Cutting an acyclic C₁₃H₁₅ radical into fragments: lower bounds in the Hubbard model

The molecule is C₁₃H₁₅, with the SMILES [CH2]C=C(C=CC=C)C=C(C=C)C=C. Its 13 carbons, numbered in that order, have one π orbital each, and the 12 bonds are 1–2–…–7, 8–9–10–11, 12–13, 3–8 and 9–12. The Hamiltonian is H = −t Σ hᵢⱼ + U Σ nᵢ↑nᵢ↓, where hᵢⱼ = Σσ (c†ᵢσ cⱼσ + h.c.) hops along a bond. Here t = 1 and U = 4, so energies are in units of t.

We bound E₀, the lowest energy of this finite lattice model with 13 π electrons, using interacting pieces of at most five atoms.

Bounds are rounded outwards (lower ones down, upper ones up, after a tiny safety margin that can shift even round values). Gaps and percentages come from the printed numbers.

From above, the best determinant found gives −5.604 and a matrix-product state of bond dimension 200 gives E₀ ≤ −7.023, with a hopping energy of −11.9. For a lower bound, put xᵢ = nᵢ − 1 and qᵢ = xᵢ²/2. Since Σxᵢ = 0, the on-site terms equal 4Σqᵢ. If H is cut into pieces, E₀ is at least the sum of their lowest eigenvalues, each taken over all electron numbers N and spins S (Anderson's bound).

Start with the bonds. Each term is shared equally among those of the 12 pieces that contain it. Like pieces share a row.

piece | how many | N, S | energy ≥
−h₁₂ + 4q₁ + 2q₂ | 4 | 2, 0 | −1.0001
−h₂₃ + 2q₂ + (4/3)q₃ | 6 | 2, 0 | −1.3334
−h₄₅ + 2(q₄ + q₅) | 2 | 2, 0 | −1.2361

So E₀ ≥ −4×1.0001 − 6×1.3334 − 2×1.2361 = −14.4730. The pieces' ground states disagree: ⟨q₂⟩ is 0.100 in {1, 2} but 0.154 in {2, 3} (the symmetry-averaged trial state has 0.099). Moving a little of a term to the piece where it contributes the higher energy raises the sum.

The next table tunes the shares, then adds a free-electron piece that spans the whole graph (its minimum is −Σ|one-electron levels|), and then lets overlapping pieces trade terms Sᵢ·Sⱼ, xᵢxⱼ and longer hops that cancel in the sum. A piece that lies inside a larger one is dropped.

pieces | how many | atoms in each | equal | tuned | free piece | trades | gap/hopping energy | seconds
bonds | 12 | 2 | −14.48 | −14.30 | −11.69 | −11.69 | 39% | 1.4
stars (an atom and its neighbours) | 9 | 3–4 | −9.10 | −7.97 | −7.97 | −7.93 | 7.6% | 1.9
connected triples | 13 | 3 | −9.85 | −8.55 | −8.53 | −8.45 | 12% | 2.7
connected sets of four | 16 | 4 | −9.68 | −7.88 | −7.88 | −7.71 | 5.8% | 6.6
bonds with all their neighbours | 8 | 4–5 | −9.17 | −7.69 | −7.69 | −7.55 | 4.4% | 6.3

For the bonds with all their neighbours, the three steps remove 69%, 0% and 7% of the equal shares' gap.

Here is a whole certificate on the bonds with all their neighbours, with the shares from the column “tuned” rounded. Copies are images under the symmetry (10↔12, 11↔13). A piece's slack is its mean in the symmetry-averaged trial state less its bound.

piece | copies | N, S | energy ≥ | slack
−h₁₂ − 0.75h₂₃ − 0.15h₃₄ − 0.2h₃₈ + 4q₁ + 4.05q₂ + 1.2q₃ − 0.05q₄ + 0.2q₈ | 1 | 4, 0 or 6, 0 | −1.364 | 0.083
−0.15h₂₃ − 0.65h₃₄ − 0.25h₃₈ − 0.55h₄₅ − 0.05q₂ + 1.75q₃ + 3.85q₄ + 0.55q₅ + 0.3q₈ | 1 | 4, 0 or 6, 0 | −0.996 | 0.179
−0.1h₂₃ − 0.15h₃₄ − 0.45h₃₈ − 0.3h₈₉ + 1.05q₃ + 0.15q₄ + 2.1q₈ + 0.25q₉ | 1 | 5, 1/2 | −0.657 | 0.132
−0.05(h₃₄ + h₅₆) − 0.1h₄₅ − 0.05q₃ + 0.45q₄ + 0.35q₅ + 0.05q₆ | 1 | 4, 0 | −0.139 | 0.025
−0.1h₃₈ − 0.2h₈₉ − 0.05(h₉,₁₀ + h₉,₁₂) + 0.05(q₃ + q₁₀ + q₁₂) + 0.9q₈ + 0.45q₉ | 1 | 5, 1/2 | −0.256 | 0.053
−0.35h₄₅ − 0.95h₅₆ − h₆₇ − 0.4q₄ + 3.1q₅ + 3.95q₆ + 4q₇ | 1 | 3, 1/2 or 5, 1/2 | −1.514 | 0.066
−0.25h₈₉ − 0.8h₉,₁₀ − 0.15h₉,₁₂ − h₁₀,₁₁ + 0.25q₈ + 1.65q₉ + 3.95q₁₀ + 4q₁₁ | 2 | 5, 1/2 | −1.401 | 0.083

So E₀ ≥ −1.364 − 0.996 − 0.657 − 0.139 − 0.256 − 1.514 − 2×1.401 = −7.728. The slacks of all copies add up to 0.704, which is this certificate's gap up to rounding, and 25% of that lies in the piece on {2, 3, 4, 5, 8}. The best entry in the table of all the cuts gives −7.55 ≤ E₀ ≤ −7.023.